Building a superpotential for a Cornell potential with a Gaussian contact term for bottom–charm mesons, one function at a time

In the continuum in three dimensions, H = −0.4∇² + V(r), in GeV and GeV⁻¹, for a reduced mass of 1.25, with V(r) = −0.5/r + 0.18r + 0.2e^(−r²). Bound the lowest level E with ℓ = 0 and with ℓ = 1 by factorizing H. Errors are relative to the kinetic energy.

Bounds are rounded outwards (lower ones down, upper ones up). Errors come from the printed numbers, unless stated otherwise.

For ℓ = 0 and any φ(r), let A = d/dr − 1/r + φ. On reduced radial functions H = 0.4A†A + L, where L = V + 0.4(φ′ + 2φ/r − φ²), so E ≥ inf L (Barta), as A†A ≥ 0. If the solution of Au = 0 has a finite norm and energy, it gives the upper bound ⟨L⟩. Maximizing inf L is a convex problem. Of 32 candidate terms, each step adds the one that does best and can be rounded and proved in interval arithmetic, with near ties going to the shorter formula. A few of the others, picked by rank, are compared with it, using unrounded and uncertified optima. The tables give each step's bounds, L at a few radii, and the time to round and prove the lower bound. Errors are measured from the middle of the node count's interval.

1. Alone, √(2 + r) leaves an error of 11%. Using a constant instead would make it 2.3 times as large, and using 1/(5 + r) instead would make it 3.7 times as large. With φ = 0.45√(2 + r), L = −0.5/r − 0.162 + 0.099r + 0.36√(2 + r)/r + 0.09/√(2 + r) + 0.2e^(−r²) ≥ 0.17, tightest at r ≈ 1.4. Here u = r exp(−0.3(2 + r)^(3/2)).
2. Adding r e^(−r) removes 80% of the error. That gain would be 90% as large with r/(1 + r²), 18% with 1/(5 + r) and under 1% with 1/r. With φ = 0.563√(2 + r) − 0.52r e^(−r), L = −0.5/r − 0.2535752 + 0.0532124r + 0.4504√(2 + r)/r + 0.1126/√(2 + r) + 0.234208r√(2 + r)e^(−r) − 0.624e^(−r) + 0.208r e^(−r) − 0.10816r²e^(−2r) + 0.2e^(−r²) ≥ 0.1995, tightest at r ≈ 1.1 and 3.5. Here u = r exp(−563(2 + r)^(3/2)/1500 − 0.52e^(−r) − 0.52r e^(−r)).
3. Adding 1/(0.5 + r) removes 65% of the error. That gain would be 97% as large with e^(−2r), 86% with r/(25 + r²) and under 1% with 1/r. With φ = 0.5628√(2 + r) − 0.45r e^(−r) − 0.058/(0.5 + r), φ′ = 0.2814/√(2 + r) + 0.45(r − 1)e^(−r) + 0.232/(1 + 2r)² and L ≥ 0.2044, tightest at r ≈ 0.48, 1.6 and 3.3.
4. Adding √r removes 57% of the error. That gain would be 95% as large with r/√(0.25 + r²). With φ = 1.4√(2 + r) − 0.784r e^(−r) − 0.6035/(0.5 + r) − 0.9685√r, φ′ = 0.7/√(2 + r) + 0.784(r − 1)e^(−r) + 2.414/(1 + 2r)² − 0.48425/√r and L ≥ 0.2059, tightest at r ≈ 0.55, 1.4 and 2.7.

A validated node count gives 0.2070102 < E < 0.2070103, with a kinetic energy near 0.323.
step | lower | error | upper | error | L(0.2) | L(0.78) | L(1.5) | L(2.4) | L(4) | time
1 | 0.17 | 11% | 0.2100 | 0.93% | 0.280 | 0.207 | 0.171 | 0.225 | 0.366 | 10 ms
2 | 0.1995 | 2.3% | 0.20723 | 0.068% | 0.4426 | 0.2002 | 0.2008 | 0.2043 | 0.2013 | 30 ms
3 | 0.2044 | 0.81% | 0.207025 | 0.0046% | 0.2624 | 0.2082 | 0.2045 | 0.2061 | 0.2081 | 70 ms
4 | 0.2059 | 0.34% | 0.207030 | 0.0061% | 0.2121 | 0.2068 | 0.2060 | 0.2065 | 0.2250 | 0.1 s

Refitting without one term multiplies the final unrounded error by 4.4 (√(2 + r)), 15 (r e^(−r)), 2.7 (1/(0.5 + r)) and 2.5 (√r). At step 4 the dual optimum (uncertified), the lowest-energy distribution that these terms can't rule out, puts probabilities 0.0053, 0.1989, 0.5571 and 0.2387 at r ≈ 0.116, 0.548, 1.43 and 2.75. Its ⟨r⟩ ≈ 1.56 and ⟨V⟩ ≈ −0.116 compare with the true 1.56 and −0.116.

For ℓ = 1, L = V + 0.4(φ′ + 4φ/r − φ²).

1. Alone, √(0.5 + r) leaves an error of 7.3%. Using a constant instead would make it 3.6 times as large, and using 1/(10 + r) instead would make it 4.8 times as large. With φ = 0.52√(0.5 + r), L = −0.5/r − 0.05408 + 0.07184r + 0.832√(0.5 + r)/r + 0.104/√(0.5 + r) + 0.2e^(−r²) ≥ 0.562, tightest at r ≈ 2.4. Here u = r² exp(−26(0.5 + r)^(3/2)/75).
2. Adding r e^(−0.25r²) removes 68% of the error. That gain would be 95% as large with r/√(0.25 + r²). With φ = 0.547√(0.5 + r) − 0.1r e^(−0.25r²), L = −0.5/r − 0.0598418 + 0.0603164r + 0.8752√(0.5 + r)/r + 0.1094/√(0.5 + r) + 0.04376r√(0.5 + r)e^(−0.25r²) − 0.2e^(−0.25r²) + 0.02r²e^(−0.25r²) − 0.004r²e^(−0.5r²) + 0.2e^(−r²) ≥ 0.5786, tightest at r ≈ 1.8 and 3.6. Here u = r² exp(−547(0.5 + r)^(3/2)/1500 − 0.2e^(−0.25r²)).
3. Adding r e^(−2r) removes 56% of the error. That gain would be 93% as large with r/(0.25 + r²). With φ = 0.54√(0.5 + r) − 0.083r e^(−0.25r²) − 0.46r e^(−2r), φ′ = 0.27/√(0.5 + r) + 0.0415(r² − 2)e^(−0.25r²) + 0.46(2r − 1)e^(−2r) and L ≥ 0.5829, tightest at r ≈ 1.7 and 3.4.

A validated node count gives 0.5862352 < E < 0.5862353, with a kinetic energy near 0.333.
step | lower | error | upper | error | L(0.7) | L(1.6) | L(2.5) | L(3.6) | L(5) | time
1 | 0.562 | 7.3% | 0.5875 | 0.38% | 0.801 | 0.589 | 0.562 | 0.585 | 0.640 | 10 ms
2 | 0.5786 | 2.3% | 0.58645 | 0.064% | 0.7200 | 0.5800 | 0.5838 | 0.5794 | 0.6005 | 20 ms
3 | 0.5829 | 1.0% | 0.586315 | 0.024% | 0.5970 | 0.5831 | 0.5857 | 0.5837 | 0.6112 | 40 ms

At step 2 the dual optimum (uncertified), the lowest-energy distribution that these terms can't rule out, puts probabilities 0.5711 and 0.4289 at r ≈ 1.806 and 3.560. Its ⟨r⟩ ≈ 2.56 and ⟨V⟩ ≈ 0.247 compare with the true 2.61 and 0.254.

These factorizations alone put the excitation energy between 0.3758 and 0.3805.